He⁺ at the tip of a cone, m = 1: a lower bound from the local energy, built term by term

An electron moves at distance r from a nucleus of charge 2 fixed at the origin. A hard wall confines it to z ≥ 0.5r. E is the lowest level with angular momentum 1 about the z axis. In atomic units
  H = −∇²/2 + V, with V = −2/r.
A large variational calculation gives E ≈ −0.113612 (computed), and the continuum for this symmetry starts at 0. The task is to prove a lower bound without a basis set.

The configurations are |z| ≤ r with z ≥ 0.5r. The lowest state is unique and has no nodes beyond those that its symmetry forces, so it is χ times a function of r and z, where χ = x + iy. As ∇²χ = 0, ∇²(χf) = χΔf, where Δf = ∇²f + 2∇χ·∇f/χ. Then
  |∇r|² = 1, |∇z|² = 1, ∇r·∇z = z/r, Δr = 4/r, Δz = 0.

The local energy of φ = χ exp(−S) is
  W = Hφ/φ = V + ΔS/2 − |∇S|²/2.
For any state ψ of this form, integration by parts gives ⟨ψ|H − W|ψ⟩ = ∫|∇ψ − ψ∇φ/φ|²/2 ≥ 0, so E ≥ inf W (Barta's inequality). Here S must be finite inside the region. It may have cusps, but no kink across a surface, which would add a delta function to W. W is concave in the coefficients of S, so optimizing them is a convex problem with one constraint for each configuration, and only a few constraints are active. Adding a multiple of f to S changes W at the rate Δf/2 − ∇S·∇f. It can raise the best bound by at most its coefficient times the sum of these rates, weighted by the active constraints' Lagrange multipliers. Limits are for ε → 0⁺. Where W diverges, the constraint is that its leading coefficient is not negative, and the rates are those of that coefficient. The rates use the printed coefficients. Multipliers and optimized values are only computed. The multipliers add up to 1, apart from those where W diverges, and negligible ones are left out. “Proved” means that W ≥ the bound, with its denominators cleared, was verified rigorously for all configurations by Bernstein subdivision. Proved bounds are rounded down, and the gaps and their percentages come from the bounds and E as printed.

Start with S = αr + β ln(r) + γ ln(z − 0.5r), for which
  W = 3β/(2r²) + 2(α − 1)/r − γ/(r(z − 0.5r)) − (4γ² + 5γ)/(8(z − 0.5r)²) + γz/(2r(z − 0.5r)²) − (β/r + α − 0.5γ/(z − 0.5r))²/2 − γz(β/r + α − 0.5γ/(z − 0.5r))/(r(z − 0.5r)).
With γ = −1, β = −0.7 and α = 0.54, E ≥ −0.147 is proved, which leaves a gap of 0.033 to the computed E.
At the optimum, the active constraints are:
  (1) r = 7.2, z = 7.2 (along +z): multiplier 0.97
  (2) r = 2, z = 2 (along +z): multiplier 0.02
  (3) r = 1/ε, z = 1/ε (far away, along +z): W → −α²/2, multiplier 0.01
  (4) r = 20, z = 10 + ε (at the wall, at 60° to +z): ε²W → −3γ²/8 − 3γ/8, multiplier 0.26
Constraint (1) lies on z = r, where
  W = (3β − 5γ)/(2r²) + 2(α − 1)/r − (β/r + γ/r + α)²/2.

Each new term comes from a scan of simple ones, with constants sized from the variational wave function. Every candidate in turn is added, with all the coefficients roughly optimized, and one is picked by how much of the gap it closes, with a penalty for a long Δf. The other candidates shown are sampled afterwards, favouring those that gain, but leaving out any that beat it or nearly tie. Pairs of the candidates shown are tried too, though some may be skipped. A pair is kept only if it looks clearly better than those tried that include the term picked and have no tiny coefficient. The search also tries dropping a term that it added earlier, or changing any constant in it. These tries are reported only when they are adopted.

Round 1. About 45 candidates are tried for a term δf, including these:
  f = ln(r + z), Δf = 2/(r(r + z)).
  f = z/(3 + r), Δf = 2z/(3 + r)³ − 6z/(r(3 + r)²).
  f = z³/(3 + r)², Δf = 6z/(3 + r)² − 20z³/(r(3 + r)³) + 6z³/(3 + r)⁴.
  f = z²/r, Δf = 2/r − 6z²/r³.
  f = rz, Δf = 6z/r. It makes ε²W → −2δ² at r = 1/ε, z = 1/ε, so δ = 0.
  f = r² − z², Δf = 8. It makes εW → −80δ² at r = 1/ε, z = 1/ε − 20, so δ = 0.
  f = z/(10 + r)², Δf = 6z/(10 + r)⁴ − 12z/(r(10 + r)³).
With all the coefficients optimized again:
  f | rates at (1), (2), (3), (4) | weighted sum | best δ | bound
  ln(r + z) | −0.033, 0.28, 0, 0 | −0.026 | −1.8 | −0.1144
  z/(3 + r) | −0.031, −0.067, 0, 0 | −0.031 | −1.3 | −0.1183
  z³/(3 + r)² | −0.42, 0.068, −0.54, 0 | −0.41 | −0.086 | −0.1328
  z²/r | −0.58, −0.69, −0.54, 0 | −0.58 | −0.066 | −0.1277
  z/(10 + r)² | −0.0011, −0.0017, 0, 0 | −0.0011 | −38 | −0.1180
Keep ln(r + z), so that S = αr + β ln(r) + γ ln(z − 0.5r) + δ ln(r + z).
With δ = −1.75, γ = −1, β = 0.57 and α = 0.4783, E ≥ −0.11444 is proved, which leaves a gap of 0.00083.
At the optimum, the active constraints are:
  (1) r = 11.8, z = 9.3 (at 38° to +z): multiplier 0.52
  (2) r = 6.6, z = 5.2 (at 38° to +z): multiplier 0.46
  (3) r = 1/ε, z = 1/ε (far away, along +z): W → −α²/2, multiplier 0.02
  (4) r = 20, z = 10 + ε (at the wall, at 60° to +z): ε²W → −3γ²/8 − 3γ/8, multiplier 0.076
  (5) r = ε, z = 0.8ε (at the origin, at 37° to +z): ε²W → −β²/2 − βγ − βδ − 5γ²/2 − 5γδ/3 − 5δ²/9 + 3β/2 − 35γ/6 + 5δ/9, multiplier 0.00044

Round 2. About 45 candidates are tried for a term ηf, including these:
  f = rz. It makes ε²W → −2η² at r = 1/ε, z = 1/ε, so η = 0.
  f = z²/r², Δf = 2/r² − 10z²/r⁴.
  f = z²/(300 + r²), Δf = 2/(300 + r²) − 18z²/(300 + r²)² + 8r²z²/(300 + r²)³.
  f = 1/(5 + r − z), Δf = −20/(r(5 + r − z)³).
  f = z⁴/r⁴, Δf = 12z²/r⁴ − 28z⁴/r⁶.
  f = z², Δf = 2. It makes ε²W → −2η² at r = 1/ε, z = 1/ε, so η = 0.
With all the coefficients optimized again:
  f | rates at (1), (2), (3), (4), (5) | weighted sum | best η | bound
  z²/r² | 0.0040, 0.013, 0, 0, 0.28 | 0.0082 | 0.081 | −0.11382
  z²/(300 + r²) | −0.0018, 0.0056, 0, 0, 0 | 0.0016 | 0.059 | −0.11439
  1/(5 + r − z) | 0.0016, 0.0012, 0, 0, 0 | 0.0014 | 0.10 | −0.11435
  z⁴/r⁴ | 0.012, 0.037, 0, 0, 1.3 | 0.024 | 0.022 | −0.11396
Keep z²/r², so that S = αr + β ln(r) + γ ln(z − 0.5r) + δ ln(r + z) + ηz²/r².
With η = 0.08, δ = −2.01, γ = −1, β = 0.8182 and α = 0.4771, E ≥ −0.11383 is proved, which leaves a gap of 0.00022.
At the optimum, the active constraints are:
  (1) r = 12.4, z = 12.4 (along +z): multiplier 0.58
  (2) r = 5.9, z = 4.4 (at 42° to +z): multiplier 0.36
  (3) r = 7, z = 7 (along +z): multiplier 0.03
  (4) r = 7.5, z = 5.6 (at 42° to +z): multiplier 0.03
  (5) r = 20, z = 10 + ε (at the wall, at 60° to +z): ε²W → −3γ²/8 − 3γ/8, multiplier 0.054

Round 3. About 40 candidates are tried for a term ζf, including these:
  f = z²/(100 + r²), Δf = 2/(100 + r²) − 18z²/(100 + r²)² + 8r²z²/(100 + r²)³.
  f = 1/(0.5 + r − z), Δf = −16/(r(1 + 2r − 2z)³).
  f = 1/(5 + r − z).
  f = ln(0.5 + r − z), Δf = 4/(r(0.5 + r − z)) − 2/(0.5 + r − z)² + 2z/(r(0.5 + r − z)²).
With all the coefficients optimized again:
  f | rates at (1), (2), (3), (4), (5) | weighted sum | best ζ | bound
  z²/(100 + r²) | −0.023, 0.020, −0.021, 0.012, 0 | −0.0064 | no gain (meaning under about 1% of what is left to gain)
  1/(0.5 + r − z) | −0.65, 0.081, −1.1, 0.051, 0 | −0.38 | −0.00074 | −0.113784
  1/(5 + r − z) | −0.0065, 0.0035, −0.011, 0.0032, 0 | −0.0027 | no gain
  ln(0.5 + r − z) | 0.32, −0.099, 0.57, −0.077, 0 | 0.16 | 0.0015 | −0.113812
Keep 1/(0.5 + r − z), so that S = αr + β ln(r) + γ ln(z − 0.5r) + δ ln(r + z) + ηz²/r² + ζ/(0.5 + r − z).
With ζ = −0.0007, η = 0.094, δ = −2.051, γ = −1, β = 0.8632 and α = 0.4765, E ≥ −0.113785 is proved, which leaves a gap of 0.00017.
At the optimum, the active constraints are:
  (1) r = 8.4, z = 6.1 (at 43° to +z): multiplier 0.63
  (2) r = 10, z = 9.54 (at 17° to +z): multiplier 0.37
  (3) r = 20, z = 10 + ε (at the wall, at 60° to +z): ε²W → −3γ²/8 − 3γ/8, multiplier 0.051
  (4) r = ε, z = ε (at the origin, along +z): ε²W → −β²/2 − βγ − βδ − γ²/2 − γδ − δ²/2 + 3β/2 − 5γ/2 + δ/2 − 4η, multiplier 0.0017

Round 4. About 40 candidates are tried for a term κf, including these:
  f = z/(30 + r)², Δf = 6z/(30 + r)⁴ − 12z/(r(30 + r)³).
  f = z/(3 + r)², Δf = 6z/(3 + r)⁴ − 12z/(r(3 + r)³).
  f = 1/(5 + r − z).
  f = z³/(3 + r)³, Δf = 6z/(3 + r)³ − 30z³/(r(3 + r)⁴) + 12z³/(3 + r)⁵.
  f = z/(3 + r).
  f = r² − z². It makes εW → −80κ² at r = 1/ε, z = 1/ε − 20, so κ = 0.
  f = z²/r.
With all the coefficients optimized again:
  f | rates at (1), (2), (3), (4) | weighted sum | best κ | bound
  z/(30 + r)² | 0.0000805, −0.000138, 0, 0 | −0.00000035 | no gain
  z/(3 + r)² | 0.0011, −0.00066, 0, 0 | 0.00045 | 0.14 | −0.113748
  1/(5 + r − z) | 0.0038, −0.0048, 0, 0 | 0.00062 | 0.0085 | −0.113781
  z³/(3 + r)³ | 0.0155, −0.0222, 0, 0 | 0.0016 | no gain
  z/(3 + r) | 0.011, −0.015, 0, 0 | 0.0014 | 0.0086 | −0.113778
  z²/r | 0.26, −0.35, 0, 0 | 0.034 | 0.00011 | −0.113782
Keep z/(3 + r)², so that S = αr + β ln(r) + γ ln(z − 0.5r) + δ ln(r + z) + ηz²/r² + ζ/(0.5 + r − z) + κz/(3 + r)².
With κ = 0.13, ζ = −0.0016, η = 0.1, δ = −2.083, γ = −1, β = 0.8931 and α = 0.4769, E ≥ −0.113752 is proved, which leaves a gap of 0.00014.

In all, S = 0.4769r + 0.8931 ln(r) − ln(z − 0.5r) − 2.083 ln(r + z) + 0.1z²/r² − 0.0016/(0.5 + r − z) + 0.13z/(3 + r)²
gives E ≥ −0.113752. The gap is 0.42% of the first one, and 0.12% of the binding energy. Optimized, all the terms give −0.113748, and leaving out one that was added earlier would give:
  without ln(r + z): −0.1189
  without z²/r²: −0.11439
  without 1/(0.5 + r − z): −0.11382